Bottom of the lowest band, from local energies, in a simple cubic lattice with space group Pn3̄m

A particle in the infinite continuum has H = −∇² + V, where

V = 0.6 C₁ + 4 C₂ − 0.5 C₃
C₁ = cos(x + y) − cos(x − y) + cyclic
C₂ = cos x cos y cos z
C₃ = cos(2x + 2y) + cos(2x − 2y) + cyclic

Lengths are in units of a/2π and energies of (2πħ/a)²/2m, for a cube of side a. Reciprocal vectors G = (h, j, l) have integer entries, and |G|² = h² + j² + l². Bound the least energy E₀, which is measured from V's mean. “+ cyclic” adds the two images, under x → y → z → x, of all the terms before it in its sum.

Bounds are rounded outwards (lower ones down, upper ones up). Percentages come from the printed numbers.

Term by term V ≥ −(0.6×6 + 4×1 + 0.5×6) = −10.6, and subdividing the cell proves V ≥ v = −7.01. To improve on E₀ ≥ −7.01, write H = (∇ + ∇S)†·(∇ + ∇S) + ε, with S real and periodic. Here ε = V + ∇²S − |∇S|² is the local energy of exp(−S). The first term is nonnegative and annihilates exp(−S), so min ε ≤ E₀ ≤ max ε (Barta).

Build S from C₁, C₂ and C₃. Each symmetrized wave C below has −∇²C = tC, so its coefficient in ∇Cᵢ·∇Cⱼ is that in CᵢCⱼ times (tᵢ + tⱼ − t)/2.

wave | t | size at most
C₁ | 2 | 6
C₂ | 3 | 1
C₃ | 8 | 6
C₄ = cos 2x + cos 2y + cos 2z | 4 | 3
C₅ = cos 2x sin y sin z + cyclic | 6 | 3
C₆ = sin 2x sin 2y cos z + cyclic | 9 | 3
C₇ = sin 3x sin y + sin 3x sin z + cyclic | 10 | 6
C₈ = cos 3x cos y cos z + cyclic | 11 | 3
C₉ = cos 2x cos 2y cos 2z | 12 | 1
C₁₀ = sin 3x cos 2y sin z + sin 3x sin y cos 2z + cyclic | 14 | 6
C₁₁ = cos 4x + cos 4y + cos 4z | 16 | 3
C₁₂ = cos(3x + 3y) − cos(3x − 3y) + cyclic | 18 | 6
C₁₃ = cos 3x cos 3y cos z + cyclic | 19 | 3
C₁₄ = cos 4x cos 2y cos 2z + cyclic | 24 | 3
C₁₅ = cos(4x + 4y) + cos(4x − 4y) + cyclic | 32 | 6

C₁² = 3 − 2 C₁ − 2 C₄ − 4 C₅ + (1/2) C₃, so |∇C₁|² = 6 − 2 C₁ + 4 C₅ − C₃
C₁C₂ = −(1/2) C₆, so ∇C₁·∇C₂ = C₆
C₁C₃ = (1/2) C₁ + 4 C₅ + C₇ − 2 C₁₀ + (1/2) C₁₂, so ∇C₁·∇C₃ = 2 C₁ + 8 C₅ + 4 C₁₀ − 2 C₁₂
C₂² = 1/8 + (1/8) C₄ + (1/16) C₃ + (1/8) C₉, so |∇C₂|² = 3/8 + (1/8) C₄ − (1/16) C₃ − (3/8) C₉
C₂C₃ = (3/2) C₂ + C₈ + (1/2) C₁₃, so ∇C₂·∇C₃ = 6 C₂ − 2 C₁₃
C₃² = 3 + 2 C₃ + 2 C₁₁ + 4 C₁₄ + (1/2) C₁₅, so |∇C₃|² = 24 + 8 C₃ − 16 C₁₄ − 4 C₁₅

For S = s₁C₁ + s₂C₂ + s₃C₃, ε has mean −6 s₁² − 0.375 s₂² − 24 s₃², and its terms include C₁ times 0.6 − 2 s₁ + 2 s₁² − 4 s₁s₃, C₂ times 4 − 3 s₂ − 12 s₂s₃ and C₃ times −0.5 − 8 s₃ + s₁² + 0.0625 s₂² − 8 s₃².

The coefficients 0.3, 4/3 and −0.0625 would make ∇²S cancel V. Tuned for a term-by-term estimate, S = 0.23 C₁ + 0.11 C₂ − 0.058 C₃ gives
ε = −0.4026735 + 0.29916 C₁ + 3.74656 C₂ − 0.00925575 C₃ − 0.0015125 C₄ + 0.00184 C₅ − 0.0506 C₆ + 0.0045375 C₉ + 0.10672 C₁₀ − 0.05336 C₁₂ − 0.02552 C₁₃ + 0.053824 C₁₄ + 0.013456 C₁₅.
The waves add up to at most 7.043 in size, so E₀ ≥ −7.45, which is no better than v.

Tuned for the true minimum, S = 0.14 C₁ + 0.74 C₂ − 0.068 C₃ gives
ε = −0.433926 + 0.39728 C₁ + 2.38384 C₂ + 0.060833 C₃ − 0.06845 C₄ + 0.07392 C₅ − 0.2072 C₆ + 0.20535 C₉ + 0.07616 C₁₀ − 0.03808 C₁₂ − 0.20128 C₁₃ + 0.073984 C₁₄ + 0.018496 C₁₅.
Subdivision proves −2.43 ≤ ε ≤ 2.1 everywhere.

Since min ε is concave in S, it can be maximized numerically, and then proved by subdivision. The listed waves join S in order of their terms' sizes in the last ε above. The shortfall is measured from the upper end of −1.602 ≤ E₀ ≤ −1.601, which Ritz's method and a Schur complement give in 702 fully symmetric functions (the ground state is positive, so it has that symmetry).

waves in S | rounded coefficients of C₁, C₂, C₃ | E₀ ≥ | relative shortfall | time
C₁, C₂ and C₃ | 0.14, 0.74, −0.067 | −2.423 | 51% | 0.3 s
+ C₆, C₁₃ | 0.26, 1.3, −0.04 | −1.968 | 23% | 0.5 s
+ C₁₀, C₁₂, C₁₄ | 0.25, 1.3, −0.04 | −1.899 | 19% | 0.6 s
+ C₄, C₅, C₇, C₈, C₉, C₁₁, C₁₅ | 0.28, 1.4, −0.03 | −1.760 | 9.9% | 0.7 s

Add one wave to C₁, C₂ and C₃ and optimize again, for six of the twelve others. C₅ with a rounded coefficient of 0.052 gives E₀ ≥ −2.366 (removing 6.9% of the shortfall), C₆ with −0.070 gives −2.049 (45%), C₁₀ with 0.0099 gives −2.352 (8.6%), C₁₂ with −0.0058 gives −2.386 (4.5%), C₁₃ with −0.021 gives −2.124 (36%) and C₁₄ with 0.012 gives −2.231 (23%).

Second-order perturbation theory gives −0.6²×3/2 − 4²×(1/8)/3 − 0.5²×3/8 ≈ −1.300, which is provably too high, by about 19% of |E₀|.